The order of levels in a quadratic-plus-sextic potential in two dimensions

(a) A particle in two dimensions has H = −∇² + V with V = r⁶ − r²/4 (ħ²/2m = 1). Let E(n, ℓ) be the level with n radial nodes and angular momentum ℓ ≥ 0. Place E(1, 1) among the nodeless levels E(0, ℓ).
(b) As in (a), with V = 9r⁶ − r²/4.

Bounds are rounded outwards (lower ones down, upper ones up). Percentages come from the rounded numbers as printed.

(a) Sector ℓ = 1. Writing ψ = re^(iθ)f(r) makes f a radial function in 4 dimensions, with ∇²f = f″ + 3f′/r and weight r³. The harmonic potential V₀ = 9r² has levels eₙ = 3(4n + 4). Since
  V − V₀ + 11 = r⁶ − 37r²/4 + 11 = r²(r² − 2)² + 4(r² − 53/32)² + 7/256 ≥ 0
min–max gives E(1, 1) ≥ 24 − 11 = 13.

Take φ = √r·e^(−7r²/4) and the orthogonal χ = (r² − 5/7)φ. Matrix elements are taken as (g, Hh) = ∫(g′h′ + Vgh). Averaging over the normalized φ², ⟨rⁿ⁺²⟩/⟨rⁿ⟩ = (n + 5)/7, so ⟨1/r²⟩ = 7/3, ⟨r²⟩ = 5/7, ⟨r⁴⟩ = 5/7, ⟨r⁶⟩ = 45/49, ⟨r⁸⟩ = 495/343 and ⟨r¹⁰⟩ = 6435/2401. Then
  (φ, Hφ) = ⟨r⁶ + 12r² − 7/2 + 1/(4r²)⟩ = 45/49 + 60/7 − 7/2 + 7/12 = 3865/588
  (φ, Hχ) = ⟨r⁸ − 5r⁶/7 + 12r⁴ − 267r²/14 + 15/4 − 5/(28r²)⟩ = 495/343 − 225/343 + 60/7 − 1335/98 + 15/4 − 5/12 = −1915/2058
  (χ, Hχ) = ⟨r¹⁰ − 10r⁸/7 + 613r⁶/49 − 485r⁴/14 + 5365r²/196 − 25/7 + 25/(196r²)⟩ = 6435/2401 − 4950/2401 + 27585/2401 − 2425/98 + 26825/1372 − 25/7 + 25/84 = 52445/14406
  ‖χ‖² = ⟨r⁴ − 10r²/7 + 25/49⟩ = 5/7 − 50/49 + 25/49 = 10/49
The Ritz values solve (E − 3865/588)(E − 10489/588) = 733445/172872, so E(0, 1) ≤ 7177/588 − √((276/49)² + 733445/172872) < 6.21 and E(1, 1) ≤ 7177/588 + √((276/49)² + 733445/172872) < 18.21.

Sector ℓ = 2, where ψ = r²f(r) times a harmonic and the weight is r⁵. The state f = e^(−ar²/2) has ⟨rⁿ⁺²⟩/⟨rⁿ⟩ = (n + 6)/(2a), and kinetic energy 3a. So ⟨H⟩ = 3a + 60/a³ − 3/(4a), which has a minimum near a = 2.76, and a = 3 gives E(0, 2) ≤ 9 + 20/9 − 1/4 = 395/36 < 10.98.

Sector ℓ = 4, where ψ = r⁴f(r) times a harmonic and the weight is r⁹. Here H ≥ inf U with U = V + div W − W² and div W = W′ + 9W/r. For W = 3r,
  div W = 30 and W² = 9r²
  U = r⁶ − 37r²/4 + 30
  U − 115/6 = r⁶ − 37r²/4 + 65/6 = (r² − 7/4)²(r² + 53/16) + (3/16)(r² − 23/12)² ≥ 0
so E(0, 4) ≥ 115/6 > 19.16.

So E(0, 2) < E(1, 1) < E(0, 4), with 13.00 ≤ E(1, 1) ≤ 18.21, a width of 45% of its numerical height above E(0, 1). These bounds don't place E(0, 3). Numerically (uncertified), E(1, 1) ≈ 17.754, E(0, 1) ≈ 6.078, E(0, 2) ≈ 10.536, E(0, 3) ≈ 15.710 and E(0, 4) ≈ 21.513.

(b) Sector ℓ = 1. Writing ψ = re^(iθ)f(r) makes f a radial function in 4 dimensions, with ∇²f = f″ + 3f′/r and weight r³. The harmonic potential V₀ = 25r² has levels eₙ = 5(4n + 4). Since
  V − V₀ + 131/8 = 9r⁶ − 101r²/4 + 131/8 = (r² − 1)²(9r² + 95/8) + (49/8)(r² − 6/7)² ≥ 0
min–max gives E(1, 1) ≥ 40 − 131/8 = 189/8.

Take φ = √r·e^(−3r²) and the orthogonal χ = (r² − 5/12)φ. Averaging over the normalized φ², ⟨rⁿ⁺²⟩/⟨rⁿ⟩ = (n + 5)/12, so ⟨1/r²⟩ = 4, ⟨r²⟩ = 5/12, ⟨r⁴⟩ = 35/144, ⟨r⁶⟩ = 35/192, ⟨r⁸⟩ = 385/2304 and ⟨r¹⁰⟩ = 5005/27648. Then
  (φ, Hφ) = ⟨9r⁶ + 143r²/4 − 6 + 1/(4r²)⟩ = 105/64 + 715/48 − 6 + 1 = 2215/192
  (φ, Hχ) = ⟨9r⁸ − 15r⁶/4 + 143r⁴/4 − 1579r²/48 + 15/4 − 5/(48r²)⟩ = 385/256 − 175/256 + 5005/576 − 7895/576 + 15/4 − 5/12 = −995/1152
  (χ, Hχ) = ⟨9r¹⁰ − 15r⁸/2 + 597r⁶/16 − 1435r⁴/24 + 15815r²/576 − 25/12 + 25/(576r²)⟩ = 5005/3072 − 1925/1536 + 6965/1024 − 50225/3456 + 79075/6912 − 25/12 + 25/144 = 10025/4608
  ‖χ‖² = ⟨r⁴ − 5r²/6 + 25/144⟩ = 35/144 − 25/72 + 25/144 = 5/72
The Ritz values solve (E − 2215/192)(E − 2005/64) = 198005/18432, so E(0, 1) ≤ 4115/192 − √((475/48)² + 198005/18432) < 11.01 and E(1, 1) ≤ 4115/192 + √((475/48)² + 198005/18432) < 31.86.

Sector ℓ = 2, where ψ = r²f(r) times a harmonic and the weight is r⁵. The state f = e^(−ar²/2) has ⟨rⁿ⁺²⟩/⟨rⁿ⟩ = (n + 6)/(2a), and kinetic energy 3a. So ⟨H⟩ = 3a + 540/a³ − 3/(4a), which has a minimum near a = 4.81, and a = 5 gives E(0, 2) ≤ 15 + 108/25 − 3/20 = 1917/100 = 19.17.

Sector ℓ = 4, where ψ = r⁴f(r) times a harmonic and the weight is r⁹. Here H ≥ inf U with U = V + div W − W² and div W = W′ + 9W/r. For W = 5r,
  div W = 50 and W² = 25r²
  U = 9r⁶ − 101r²/4 + 50
  U − 269/8 = 9r⁶ − 101r²/4 + 131/8 = (r² − 1)²(9r² + 95/8) + (49/8)(r² − 6/7)² ≥ 0
so E(0, 4) ≥ 269/8 > 33.62.

So E(0, 2) < E(1, 1) < E(0, 4), with 23.62 ≤ E(1, 1) ≤ 31.86, a width of 41% of its numerical height above E(0, 1). These bounds don't place E(0, 3). Numerically (uncertified), E(1, 1) ≈ 31.084, E(0, 1) ≈ 10.783, E(0, 2) ≈ 18.580, E(0, 3) ≈ 27.605 and E(0, 4) ≈ 37.711.